Is the CCSD density matrix that of any state? Singlet GaH₂⁻ with H1–Ga–H2 at 150°, (6e, 6o)

The model geometry, chosen for the singlet, is C2v, with these bond lengths in Å: each Ga–H 1.71. Angle: H1–Ga–H2 92°. From there the angle H1–Ga–H2 is set to 150°. H is the Coulomb Hamiltonian of 6 electrons in the 6 natural orbitals of a ¹A₁ CASSCF/cc-pVDZ solution, with 14 inner orbitals (7 a₁, 1 a₂, 3 b₁, 3 b₂) kept full. This finite model is defined by its integrals in double precision, and its lower bounds say nothing about the continuum.

Orbitals (C2v labels; main atomic weights):
1 (a₁): σ(Ga–H); H 1s 50%, Ga 4s 41%
2 (b₂): σ(Ga–H); H 1s 59%, Ga 4p 40%
3 (a₁): on Ga; Ga 4p 57%, Ga 4s 33%
4 (b₁): Ga 4pπ
5 (a₁): σ*(Ga–H); H 1s 43%, Ga 4p 29%
6 (b₂): σ*(Ga–H); Ga 4p 55%, H 1s 39%

The determinant Φ with occupations |222000⟩ lies at −1924.2616 hartree. E is H's lowest singlet eigenvalue, in millihartree (mEh) from there, and −E will be called the correlation energy. Which positivity conditions do the CCSD moments break, and does that take the CCSD energy below E?

Energy bounds are rounded outwards (lower ones down, upper ones up), and the Hartree–Fock, MP2, CCSD and CCSD(T) energies towards E. The bounds' gaps, and the percentages that follow, come from the printed numbers.

⟨H⟩ is linear in the one- and two-electron density matrices (the moments), so its minimum under conditions that every state obeys is a lower bound, here certified in interval arithmetic. The minimizing moments are called the optimum. With annihilators a, occupations n = a†a and their total N, ⟨B†B⟩ ≥ 0 for any linear combination B of monomials aa (D), a†a† (Q) or a†a (G). For aaa (T1) or a†aa (T2), the three-electron terms cancel in ⟨B†B + BB†⟩ ≥ 0. The moments are spin-invariant, and obey the sum rules ⟨X(N − 6)⟩ = ⟨XS_z⟩ = 0 for X = 1 or a†a.

Full CI (56 ¹A₁ functions) gives a state Ψ with the leading weights |222000⟩ 0.893, |220200⟩ 0.067, |112011⟩ 0.010, |202020⟩ 0.0085, |022020⟩ 0.0056, |211011⟩ 0.0042. Ψ proves E ≤ −54.111 and is numerically exact, so a lower bound's gap to that is its own slack. MP2, CCSD (iterated from the CISD amplitudes) and CCSD(T) are floating-point values for the same H, on the restricted Hartree–Fock solution that Φ relaxes to. Its HOMO–LUMO gap is 0.29 hartree. In mEh from Φ, it lies at −0.392, MP2 at −29.338, CCSD at −53.935 and CCSD(T) at −54.048.

The CCSD moments are symmetrized matrix elements between its left (Λ) and right states. They obey the sum rules and give its energy, but since the two states differ, squares need not be positive. Like the optima, they are uncertified. In this selection, n with no arrow counts both spins, and S is an orbital's spin.
rounded mean of | Ψ | CCSD | DQG+T1+T2 | DQG
n₁ | 1.969 | 1.969 | 1.969 | 1.963
n₂ | 1.961 | 1.962 | 1.961 | 1.960
n₃ | 1.850 | 1.853 | 1.850 | 1.837
n₄ | 0.143 | 0.140 | 0.143 | 0.153
n₅ | 0.054 | 0.054 | 0.054 | 0.062
n₆ | 0.023 | 0.023 | 0.023 | 0.025
a†₄↑a†₄↓a₃↓a₃↑ | −0.253 | −0.250 | −0.253 | −0.253
a†₅↑a†₅↓a₂↓a₂↑ | −0.094 | −0.093 | −0.094 | −0.087
a†₅↑a†₅↓a₁↓a₁↑ | −0.077 | −0.077 | −0.077 | −0.090
S₅·S₆ | −0.011 | −0.011 | −0.011 | −0.011
S₁·S₂ | −0.008 | −0.008 | −0.008 | −0.004

An eigenvalue is the least value of a condition's mean square over B with coefficients of norm 1. For the CCSD moments:
condition | eigenvalue | its operator B
D | −0.00007 | 0.84 a₆↓a₆↑ − 0.50 a₄↓a₄↑ + 0.16 a₅↓a₅↑ − 0.12 a₃↓a₃↑ + …
Q | −0.00019 | 0.54 a†₁↑a†₁↓ − 0.49 a†₁↑a†₃↓ + 0.49 a†₁↓a†₃↑ + 0.46 a†₂↑a†₂↓ + 0.10 a†₃↑a†₃↓ + …
G | −0.00014 | 0.42 a†₁↑a₅↑ − 0.42 a†₁↓a₅↓ − 0.42 a†₂↑a₆↑ + 0.42 a†₂↓a₆↓ − 0.39 a†₃↑a₅↑ + …
T1 | −0.00002 | 0.56 a₆↑a₃↑a₂↓ − 0.49 a₆↑a₃↓a₂↑ + 0.35 a₅↑a₃↓a₃↑ − 0.33 a₅↑a₃↑a₁↓ + 0.26 a₆↑a₂↓a₁↑ + …
T2 | −0.00082 | 0.48 n₄↑a₃↑ + 0.48 n₄↓a₃↑ − 0.27 a†₃↓a₄↓a₄↑ − 0.20 a†₅↑a₆↑a₂↑ + 0.19 n₅↓a₁↑ + …

CCSD violates Q, for example on orbitals 1 [σ(Ga–H)], 3 [on Ga] and 4 [Ga 4pπ]. Take B₁ = a†₄↑a†₄↓, B₂ = a†₁↑a†₁↓ and B₃ = a†₁↑a†₃↓.
rounded mean of | Ψ | CCSD
B₁†B₁ = (1−n₄↑)(1−n₄↓) = 1 − n₄↑ − n₄↓ + n₄↑n₄↓ | 0.928601 | 0.930171
B₂†B₂ = (1−n₁↑)(1−n₁↓) = 1 − n₁↑ − n₁↓ + n₁↑n₁↓ | 0.007459 | 0.007310
B₃†B₃ = (1−n₁↑)(1−n₃↓) = 1 − n₁↑ − n₃↓ + n₁↑n₃↓ | 0.003597 | 0.002677
B₁†B₂ = a₄↓a₄↑a†₁↑a†₁↓ = a†₁↑a†₁↓a₄↓a₄↑ | −0.016577 | −0.016162
B₁†B₃ = a₄↓a₄↑a†₁↑a†₃↓ = a†₁↑a†₃↓a₄↓a₄↑ | 0.027591 | 0.029354
B₂†B₃ = −(1 − n₁↑)a†₃↓a₁↓ | 0.002868 | 0.003035
For B = B₁ + 12B₂ − 23B₃, the last column gives ⟨B†B⟩ = 0.930171 + 144×0.007310 + 529×0.002677 − 24×0.016162 − 46×0.029354 − 552×0.003035 = −0.014548, against 0.655340 in Ψ.

CCSD violates G, for example on orbitals 1 [σ(Ga–H)], 3 [on Ga] and 4 [Ga 4pπ]. Take B₁ = a†₄↓a₃↓, B₂ = a†₄↓a₁↓ and B₃ = a†₁↑a₄↑.
rounded mean of | Ψ | CCSD
B₁†B₁ = n₃↓(1−n₄↓) = n₃↓ − n₃↓n₄↓ | 0.92390 | 0.92542
B₂†B₂ = n₁↓(1−n₄↓) = n₁↓ − n₁↓n₄↓ | 0.91519 | 0.91572
B₃†B₃ = (1−n₁↑)n₄↑ = n₄↑ − n₁↑n₄↑ | 0.00212 | 0.00116
B₁†B₂ = (1 − n₄↓)a†₃↓a₁↓ | −0.00747 | −0.00785
B₁†B₃ = a†₃↓a₄↓a†₁↑a₄↑ = a†₁↑a†₃↓a₄↓a₄↑ | 0.02759 | 0.02935
B₂†B₃ = a†₁↓a₄↓a†₁↑a₄↑ = a†₁↑a†₁↓a₄↓a₄↑ | −0.01658 | −0.01616
For B = 2B₁ − B₂ − 56B₃, the last column gives ⟨B†B⟩ = 4×0.92542 + 0.91572 + 3136×0.00116 + 4×0.00785 − 224×0.02935 − 112×0.01616 = −0.09776, against 3.25187 in Ψ.

The lower bounds L are:
conditions | L | gap over −E | seconds
DQ | −88.294 | 63% | 0.02
DQG | −57.725 | 6.7% | 0.04
DQG+T1 | −54.969 | 1.6% | 0.06
DQG+T1+T2 | −54.142 | 0.057% | 0.2
Each comes with an identity ⟨H⟩ − L = a sum of squares, which holds for any moments that obey the sum rules. Split by condition, the certificates found give, in mEh:
certificate | moments | D | Q | G | T1 | T2 | rounding | ⟨H⟩ − L
DQ | Ψ | 20.065 | 14.116 | – | – | – | 0.002 | 34.183
DQ | CCSD | 20.474 | 13.885 | – | – | – | 0.000 | 34.359
DQG | Ψ | 0.714 | 0.613 | 2.286 | – | – | 0.001 | 3.614
DQG | CCSD | 0.702 | 0.662 | 2.426 | – | – | 0.000 | 3.790
DQG+T1 | Ψ | 0.024 | 0.070 | 0.321 | 0.441 | – | 0.002 | 0.858
DQG+T1 | CCSD | 0.045 | 0.073 | 0.455 | 0.461 | – | 0.000 | 1.034
DQG+T1+T2 | Ψ | 0.005 | 0.001 | 0.001 | 0.001 | 0.021 | 0.002 | 0.031
DQG+T1+T2 | CCSD | 0.014 | 0.008 | 0.003 | 0.002 | 0.180 | 0.000 | 0.207

CCSD is at least 0.176 mEh above E (about 0.33% of −E), although no state has its moments. CCSD(T) is at least 0.063 mEh above E (about 0.12% of −E). MP2 is at least 24.773 mEh above E (about 46% of −E).